Building Bazley's bound for ¹A′, ³A′ and ³A″ in BLiH⁷⁺ (isosceles triangle with apex angle 90°, R = 0.8 bohr)

Two electrons move in the continuum around fixed nuclei: Li and H are each a distance R from B, at an angle of 90°, where R = 0.8. In atomic units Ĥ = h₁ + h₂ + 1/r₁₂, with h = −∇²/2 − 3/r_Li − 5/r_B − 1/r_H. Energies omit the nuclear repulsion, 5/0.8 + 15/0.8 + 3/1.1314 ≈ 27.652. The point group is Cs, with Li at (0.54, 0, 0), B at (−0.25, −0.13, 0) and H at (−0.38, 0.66, 0). In each of the sectors ¹A′ (totally symmetric), ³A′ and ³A″ (transforming like z), the levels are E₀ ≤ E₁ ≤ …, with each multiplet counted once. Which configurations carry the lower bound on E₀?

Bounds are rounded outwards (lower ones down, upper ones up). Gaps and percentages come from the printed numbers.

The states of h below −3.06 are counted by the eigenvalues above 1 of its Birman–Schwinger kernel. Expanding that in 1518 Sturmians, with a bound on the rest, shows that eigenvalue number 15 is at most 0.96, so there are only 14: 10×a′ + 4×a″. Gaussian orbitals |i⟩ approximate those, and 6×a′ + 3×a″ more, marked °, allow for correlation. Bounds on their residuals prove h ≥ Σ eᵢ|i⟩⟨i| − 3.06(1 − P), where P projects on all 23. These are the main ones used below, with their radius about the centre of charge, their mean inverse distance from each kind of centre (which shows where they sit) and their e:

orbital | √⟨r²⟩ | ⟨1/r_Li⟩ | ⟨1/r_B⟩ | ⟨1/r_H⟩ | e
1a′ | 0.427 | 1.36 | 4.89 | 1.26 | −17.625
2a′ | 0.676 | 3.24 | 1.63 | 0.94 | −10.882
3a′ | 0.843 | 1.11 | 1.50 | 1.84 | −7.749
1a″ | 0.861 | 1.17 | 1.48 | 1.01 | −7.174
4a′ | 1.1 | 0.86 | 1.45 | 0.92 | −6.254
5a′ | 1.1 | 1.33 | 1.25 | 0.96 | −5.100
6a′ | 1.3 | 1.08 | 0.90 | 0.97 | −4.655
7a′ | 1.5 | 1.04 | 0.88 | 0.68 | −4.423
2a″ | 1.3 | 1.00 | 0.95 | 0.77 | −4.405
4a″ | 1.9 | 0.65 | 0.76 | 0.61 | −3.591
10a′ | 2.2 | 0.52 | 0.73 | 0.55 | −3.217
11a′° | 1.0 | 2.46 | 2.08 | 1.02 | −2.292
14a′° | 1.2 | 2.11 | 1.82 | 0.86 | −1.371
7a″° | 1.3 | 1.11 | 2.03 | 0.95 | −0.927
16a′° | 1.2 | 1.02 | 3.89 | 1.02 | −0.077

Without repulsion a configuration has its bare energy, the sum of its e. A state with an electron outside P is only known to lie above −17.625 − 3.06 = −20.685, a ceiling on every bound from these orbitals. Bazley's projection restores part of the repulsion: by Cauchy–Schwarz, 1/r₁₂ is at least the operator that is (Q r₁₂ Q)⁻¹ on a set Q of configurations and 0 elsewhere, so that replacement lowers every level. A bound is set either by an eigenvalue of the matrix inside Q or by something left outside. Q starts from the lowest configuration. Each later step adds the lowest one outside if that holds the bound down, and otherwise the one that gains most at that step. The first few give a certificate: with their bare energies D on a diagonal and a rounded matrix M ≥ Q r₁₂ Q, completing squares in D + M⁻¹ − x leaves as many negative ones as there are eigenvalues below x. That is done with the exact M⁻¹ and shown rounded, without terms under 0.0005, and rounding M and x can leave it a little below the table's row for the same configurations. The conclusions use each table's last row, and not these short certificates.

¹A′ has 16·17/2 (a′⊗a′) + 7·8/2 (a″⊗a″) = 164 configurations. From above, 256 correlated Gaussians give −32.3643, which leaves 2.8857 to recover from bare (1a′)².

added to Q | its bare energy | bound set by | E₀ ≥ | recovered
(1a′)² | −17.625 − 17.625 = −35.250 | Q's matrix | −33.029 | 77.0%
1a′ 2a′ | −17.625 − 10.882 = −28.507 | Q's matrix | −32.973 | 78.9%
1a′ 4a′ | −17.625 − 6.254 = −23.879 | Q's matrix | −32.922 | 80.7%
1a′ 16a′° | −17.625 − 0.077 = −17.702 | Q's matrix | −32.870 | 82.5%
1a′ 10a′ | −17.625 − 3.217 = −20.842 | Q's matrix | −32.822 | 84.1%
1a′ 7a′ | −17.625 − 4.423 = −22.048 | Q's matrix | −32.811 | 84.5%
1a′ 14a′° | −17.625 − 1.371 = −18.996 | Q's matrix | −32.793 | 85.1%
all 164 |  | Q's matrix | −32.627 | 90.9%

For the first three, with x = −32.932:

rows of M | rows of M⁻¹, to four decimals | diagonal of D + M⁻¹ − x
0.452  −0.107  −0.109 | 2.3399  0.2983  0.2357 | 0.0219
−0.107  0.795  0.056 | 0.2983  1.3008  −0.0399 | 5.7258
−0.109  0.056  1.011 | 0.2357  −0.0399  1.0167 | 10.0697

The quadratic form is about 10.070(v₃ + 0.023v₁ − 0.004v₂)² + 5.726(v₂ + 0.052v₁)² + 0.0007v₁². Outside Q nothing is below 1a′ 3a′ at −25.374, so E₀ ≥ −32.932, against the table's −32.922.

³A′ has 16·15/2 (a′⊗a′) + 7·6/2 (a″⊗a″) = 141 configurations. From above, 256 correlated Gaussians give −27.2368, which leaves 1.2702 to recover from bare 1a′ 2a′.

added to Q | its bare energy | bound set by | E₀ ≥ | recovered
1a′ 2a′ | −17.625 − 10.882 = −28.507 | Q's matrix | −27.379 | 88.8%
1a′ 7a′ | −17.625 − 4.423 = −22.048 | Q's matrix | −27.368 | 89.7%
1a′ 14a′° | −17.625 − 1.371 = −18.996 | Q's matrix | −27.351 | 91.0%
2a′ 4a′ | −10.882 − 6.254 = −17.136 | Q's matrix | −27.342 | 91.7%
2a′ 11a′° | −10.882 − 2.292 = −13.174 | Q's matrix | −27.334 | 92.3%
2a′ 5a′ | −10.882 − 5.100 = −15.982 | Q's matrix | −27.324 | 93.1%
1a′ 6a′ | −17.625 − 4.655 = −22.280 | Q's matrix | −27.317 | 93.7%
all 141 |  | Q's matrix | −27.267 | 97.6%

For the first three, with x = −27.353:

rows of M | rows of M⁻¹, to four decimals | diagonal of D + M⁻¹ − x
0.887  −0.119  −0.097 | 1.1594  0.1239  0.1409 | 0.0054
−0.119  1.485  −0.327 | 0.1239  0.7345  0.2322 | 6.0395
−0.097  −0.327  1.086 | 0.1409  0.2322  1.0033 | 9.3603

The quadratic form is about 9.360(v₃ + 0.015v₁ + 0.025v₂)² + 6.034(v₂ + 0.020v₁)² + 0.0009v₁². Outside Q nothing is below 1a′ 3a′ at −25.374, so E₀ ≥ −27.353, against the table's −27.351.

³A″ has 16·7 (a′⊗a″) = 112 configurations. From above, 256 correlated Gaussians give −23.5384, which leaves 1.2606 to recover from bare 1a′ 1a″.

added to Q | its bare energy | bound set by | E₀ ≥ | recovered
1a′ 1a″ | −17.625 − 7.174 = −24.799 | Q's matrix | −23.698 | 87.3%
1a′ 4a″ | −17.625 − 3.591 = −21.216 | Q's matrix | −23.670 | 89.6%
1a′ 7a″° | −17.625 − 0.927 = −18.552 | Q's matrix | −23.637 | 92.2%
1a″ 4a′ | −7.174 − 6.254 = −13.428 | Q's matrix | −23.628 | 92.9%
1a′ 2a″ | −17.625 − 4.405 = −22.030 | Q's matrix | −23.621 | 93.4%
1a″ 16a′° | −7.174 − 0.077 = −7.251 | Q's matrix | −23.618 | 93.7%
1a″ 10a′ | −7.174 − 3.217 = −10.391 | Q's matrix | −23.615 | 93.9%
all 112 |  | Q's matrix | −23.566 | 97.8%

For the first three, with x = −23.64:

rows of M | rows of M⁻¹, to four decimals | diagonal of D + M⁻¹ − x
0.909  −0.221  −0.123 | 1.1810  0.2066  0.2263 | 0.0220
−0.221  1.764  −0.457 | 0.2066  0.6744  0.3150 | 3.0984
−0.123  −0.457  1.059 | 0.2263  0.3150  1.1065 | 6.1945

The quadratic form is about 6.195(v₃ + 0.037v₁ + 0.051v₂)² + 3.082(v₂ + 0.063v₁)² + 0.0013v₁². Outside Q nothing is below 1a′ 2a″ at −22.030, so E₀ ≥ −23.64, against the table's −23.637.

Taking out of the full Q every configuration with an orbital of one symmetry lowers the bounds by:

orbitals | ¹A′ | ³A′ | ³A″
a′ | 2.623 (to bare (1a′)²) | 1.240 (to bare 1a′ 2a′) | 1.233 (to bare 1a′ 1a″)
a″ | 0.032 | 0.004 | 1.233 (to bare 1a′ 1a″)

The full bounds took 15 s. In the vector that attains each (uncertified), the slack comes from the projected repulsion and from replacing h by e. Those two parts reach from the unrounded bound up to that vector's own true energy, and so need not add up to the gap to the Gaussians' upper bound. That gap is also given relative to the ionization energy (the ion's ground energy, from a separate trial function, less this level's upper bound: −17.621 + 32.364 = 14.743 for ¹A′, −17.621 + 27.236 = 9.615 for ³A′, −17.621 + 23.538 = 5.917 for ³A″).

sector | leading weights | true − projected repulsion | ⟨h₁ + h₂⟩ − bare | gap
¹A′ | (1a′)² 0.990, 1a′ 2a′ 0.0052, 1a′ 4a′ 0.0016 | 2.8015 − 2.5325 = 0.2690 | 0.0154 | 0.2627 (1.8%)
³A′ | 1a′ 2a′ 0.997, 1a′ 7a′ 0.00043, 1a′ 5a′ 0.00041 | 1.2383 − 1.2228 = 0.0155 | 0.0163 | 0.0302 (0.31%)
³A″ | 1a′ 1a″ 0.990, 1a′ 4a″ 0.0049, 1a′ 2a″ 0.0020 | 1.2148 − 1.1927 = 0.0221 | 0.0113 | 0.0276 (0.47%)